The magnetization curve of a spin-(½, 3/2, ½) Heisenberg strip with three sites, two squares and eight pentagons per cell

Each cell n ∈ ℤ has spins aₙ, bₙ and cₙ of lengths ½, 3/2 and ½ (ħ = 1), and

H = H₀ − h Sᶻ_total, with H₀ = Σₙ [aₙ·bₙ + bₙ·cₙ₊₁ + 2 aₙ·cₙ + bₙ·bₙ₊₁ + cₙ·aₙ₊₁ + cₙ·aₙ₊₂].

Bound M, the ground state's Sᶻ per cell, for h ≥ 0.

Bounds on energies, M and h are rounded outwards (lower ones down, upper ones up). Widths come from the printed bounds.

Let e(h) be the ground-state energy per cell. At h = 4.8, the translates of

K = a₂·b₂ + b₁·c₂ + 2 a₂·c₂ + b₁·b₂ + 0.5 c₁·a₂ + 0.5 c₂·a₃ + c₁·a₃ − 3.5 aᶻ₂ − 1.3 aᶻ₃ − 2.4 bᶻ₁ − 2.4 bᶻ₂ − 1.25 cᶻ₁ − 3.55 cᶻ₂

add up to H. The lowest sectors of K begin at −8.882 for total Sᶻ = 1 (46 states), −9.430 for 2 (32), −9.507 for 3 (17) and −8.893 for 4 (6). So e(4.8) ≥ −9.507.

Below, L ≤ e comes in the same way from clusters of up to nine spins, with optimized weights. These are separate certificates, which are not printed, and L(4.8) = −8.869 improves on the bound from K. A matrix-product state with ⟨H₀⟩ ≤ ε and magnetization m (both rounded safely) gives e ≤ U = ε − hm, rounded up. Reversing all spins shows that M ≥ 0 for h > 0. A ground state at h is a trial state at h′, so (h′ − h)M ≤ U(h) − L(h′), and the best h′ on each side gives the last column. A cluster certificate proves M = 2.5 for h > 7.501.

h | ε | m | U | L | proved M
0 | −5.3572 | 0 | −5.3572 | −5.646 | within ±0.40
0.6 | −5.3172 | 0.1257 | −5.3926 | −5.693 | 0 to 0.57
1.2 | −5.1683 | 0.2898 | −5.516 | −5.832 | 0 to 0.75
1.8 | −4.8958 | 0.4711 | −5.7437 | −6.07 | 0.05 to 0.92
2.4 | −4.493 | 0.6627 | −6.0834 | −6.407 | 0.21 to 1.10
3 | −3.9522 | 0.8628 | −6.5406 | −6.855 | 0.39 to 1.28
3.6 | −3.265 | 1.071 | −7.1206 | −7.396 | 0.59 to 1.46
4.2 | −2.424 | 1.2865 | −7.8273 | −8.065 | 0.81 to 1.64
4.8 | −1.4364 | 1.506 | −8.6652 | −8.869 | 1.05 to 1.84
5.4 | −0.3348 | 1.722 | −9.6336 | −9.786 | 1.30 to 2.02
6 | 0.8458 | 1.9293 | −10.73 | −10.873 | 1.57 to 2.19
6.6 | 2.0954 | 2.1277 | −11.9474 | −12.05001 | 1.80 to 2.34
7.2 | 3.4661 | 2.3262 | −13.2825 | −13.35001 | 2.05 to 2.45
7.8 | 4.75 | 2.5 | −14.75 | −14.75 | 2.5

The trial magnetization rises at every step of this grid until it saturates.

At h = 3.6, the rows 2.4 and 4.8 give (−6.407 + 7.1206)/1.2 ≤ M ≤ (−7.1206 + 8.869)/1.2. That interval depends on the cluster (a run of sites in the order a₁, b₁, c₁, a₂, …) as follows. The row b₁…a₃ beats the −9.507 of K on the same cluster, because K has simple weights in place of the optimal ones.

best of up to three clusters of each length, by the sum of both L | L(2.4) | L(4.8) | M(3.6) | width, as a part of saturation | time
b₁…a₃ | −7.492 | −9.469 | 0 to 1.96 | 78% | 0.1 s
b₁…b₃ | −6.832 | −9.012 | 0.24 to 1.58 | 54% | 0.7 s
b₁…c₃ | −6.458 | −8.888 | 0.55 to 1.48 | 37% | 2 s
first table (up to 9 spins) | −6.407 | −8.869 | 0.59 to 1.46 | 35% | 3 s

The rounded table can't prove an exactly flat plateau, but it limits how wide one can be. A state of magnetization M has ⟨H₀⟩ ≥ L + hM for every row of the first table. To be a ground state it must lie at or below every trial energy, which is possible only between the fields listed here for chosen values of M.

M | ⟨H₀⟩ ≥ | lowest h | highest h
1/2 | −5.17 | (−5.17 + 5.3172)/(0.5 − 0.1257) ≥ 0.39 | (−3.265 + 5.17)/(1.071 − 0.5) ≤ 3.34
3/2 | −1.669 | (−1.669 + 3.265)/(1.5 − 1.071) ≥ 3.72 | (0.8458 + 1.669)/(1.9293 − 1.5) ≤ 5.86